Sharing the kinetic energy among the terms of the potential −0.5/r^(3/2) + 2 ln r + 0.25r² + r⁶ in two dimensions

In the continuum in two dimensions, H = −∇² + V(r) (ħ = 1, mass ½), with V(r) = −0.5/r^(3/2) + 2 ln r + 0.25r² + r⁶. Bound the lowest level E for |m| = 1, |m| = 2 and |m| = 4 by splitting H into four one-term problems. Errors, in brackets, are relative to the kinetic energy.

Bounds are rounded outwards (lower ones down, upper ones up), and the scaled levels ε are rounded down. Errors come from the printed numbers.

Give each term a share x of T = −∇². The lowest level of a sum is at least the sum of the lowest levels, which by scaling are 0.0625ε/x³ for −0.5/r^(3/2), 2[ε − ½ ln(2/x)] for 2 ln r, 0.5√x ε for 0.25r² and x^(3/4) ε for r⁶. Each ε is the level for coefficients of unit size. It depends on λ, where the centrifugal term is (λ² − ¼)/r². For r², ε = 2 + 2λ. Validated node counts bound ε from below in the other cases. The best shares make ⟨T⟩ equal in the pieces' own ground states. Next, λ²/r² can have its own shares y, so that a piece's kinetic part is proportional to x(−d²/dr² − 1/(4r²)) + yλ²/r², and its own λ is λ√(y/x). The best y make the pieces agree on ⟨1/r²⟩ too. Moments are uncertified, as is a piece's slack, which is its energy in the true state minus its lowest level. Errors are measured from the middle of the true level's interval.

For |m| = 1, λ = 1, and the true level has 5.2011 < E < 5.2012, ⟨T⟩ ≈ 5.33 and ⟨1/r²⟩ ≈ 2.64. With ε = −0.0178006, 1.38618, 4 and 6.29849, equal shares give −0.071 + 0.693 + 1.000 + 2.227, or E ≥ 3.84 (26%), and ⟨T⟩ ≈ 0.854, 4.00, 2.00 and 6.68. Shares 0.158, 0.188, 0.0353 and 0.6187 give −0.282 + 0.408 + 0.376 + 4.394, or E ≥ 4.89 (5.8%), with ⟨T⟩ ≈ 5.36, 5.32, 5.32 and 5.33, and ⟨1/r²⟩ ≈ 4.00, 3.09, 2.66 and 2.33. With both kinds of share:
term | x | y | own λ | ε | level | ⟨1/r²⟩ | share of slack
−0.5/r^(3/2) | 0.029 | 0.24 | 2.8768 | −0.000093451 | −0.2395 | 2.67 | 29%
2 ln r | 0.13 | 0.244 | 1.3700 | 1.58081 | 0.4283 | 2.69 | 49%
0.25r² | 0.036 | 0.0346 | 0.98036 | 3.96072 | 0.3757 | 2.69 | 3%
r⁶ | 0.805 | 0.4814 | 0.77331 | 5.38302 | 4.5748 | 2.69 | 19%
This sums to E ≥ 5.139 (1.2%), so y removes 80% of the error. The radial function r exp(−½(r/b)²) has ⟨H⟩ ≈ 2/b² − 0.453201/b^(3/2) + 0.422784 + 2 ln b + 0.5b² + 24b⁶. At b = 0.606 that is 5.4461 − 0.9607 − 0.5790 + 0.1836 + 1.1886, so E ≤ 5.279 (1.5%). The radial function r exp(−½(r/b)^2.3) has ⟨H⟩ ≈ 2.56709/b² − 0.521877/b^(3/2) + 0.207942 + 2 ln b + 0.392473b² + 10.3021b⁶. At b = 0.694 that is 5.3299 − 0.9027 − 0.5226 + 0.1890 + 1.1510, so E ≤ 5.245 (0.82%).

For |m| = 2, λ = 2, and the true level has 10.4682 < E < 10.4683, ⟨T⟩ ≈ 8.60 and ⟨1/r²⟩ ≈ 1.35. With ε = −0.000628446, 1.84437, 6 and 10.8219, equal shares give −0.003 + 1.609 + 1.500 + 3.826, or E ≥ 6.93 (41%), and ⟨T⟩ ≈ 0.0302, 4.00, 3.00 and 11.5. Shares 0.0608, 0.116, 0.0304 and 0.7928 give −0.175 + 0.841 + 0.523 + 9.092, or E ≥ 10.28 (2.2%), with ⟨T⟩ ≈ 8.62, 8.62, 8.60 and 8.60, and ⟨1/r²⟩ ≈ 1.84, 1.59, 1.43 and 1.30. With both kinds of share:
term | x | y | own λ | ε | level | ⟨1/r²⟩
−0.5/r^(3/2) | 0.007 | 0.0795 | 6.7401 | −0.000000828963 | −0.1511 | 1.35
2 ln r | 0.056 | 0.152 | 3.2950 | 2.23427 | 0.8930 | 1.35
0.25r² | 0.025 | 0.0341 | 2.3358 | 6.67161 | 0.5274 | 1.35
r⁶ | 0.912 | 0.7344 | 1.7947 | 9.83257 | 9.1762 | 1.35
This sums to E ≥ 10.445 (0.27%), so y removes 88% of the error. The radial function r² exp(−½(r/b)^2.5) has ⟨H⟩ ≈ 4.67557/b² − 0.374902/b^(3/2) + 0.522321 + 2 ln b + 0.487849b² + 14.3602b⁶. At b = 0.737 that is 8.6079 − 0.5925 − 0.0880 + 0.2650 + 2.3013, so E ≤ 10.494 (0.30%).

For |m| = 4, λ = 4, and the true level has 22.21765 < E < 22.21766, ⟨T⟩ ≈ 16.9 and ⟨1/r²⟩ ≈ 0.797. With ε = −0.0000155487, 2.39627, 10 and 21.9019, equal shares give −0.00006 + 2.71 + 2.50 + 7.74, or E ≥ 12.9 (55%), and ⟨T⟩ ≈ 0.000746, 4.00, 5.00 and 23.2. Shares 0.0204, 0.0593, 0.022 and 0.8983 give −0.114 + 1.274 + 0.742 + 20.209, or E ≥ 22.11 (0.64%), with ⟨T⟩ ≈ 16.8, 16.9, 16.9 and 16.9, and ⟨1/r²⟩ ≈ 0.968, 0.894, 0.843 and 0.788. With both kinds of share:
term | x | y | own λ | ε | level | ⟨1/r²⟩
−0.5/r^(3/2) | 0.0018 | 0.0238 | 14.545 | −0.00000000964739 | −0.10339 | 0.795
2 ln r | 0.022 | 0.0714 | 7.2061 | 2.91532 | 1.32078 | 0.797
0.25r² | 0.015 | 0.0246 | 5.1225 | 12.2449 | 0.74984 | 0.797
r⁶ | 0.9612 | 0.8802 | 3.8278 | 20.8525 | 20.24270 | 0.797
This sums to E ≥ 22.2099 (0.046%), so y removes 93% of the error. The radial function r⁴ exp(−½(r/b)^2.7) has ⟨H⟩ ≈ 9.87727/b² − 0.274876/b^(3/2) + 0.865408 + 2 ln b + 0.642924b² + 25.2598b⁶. At b = 0.765 that is 16.8777 − 0.4108 + 0.3296 + 0.3763 + 5.0629, so E ≤ 22.236 (0.11%).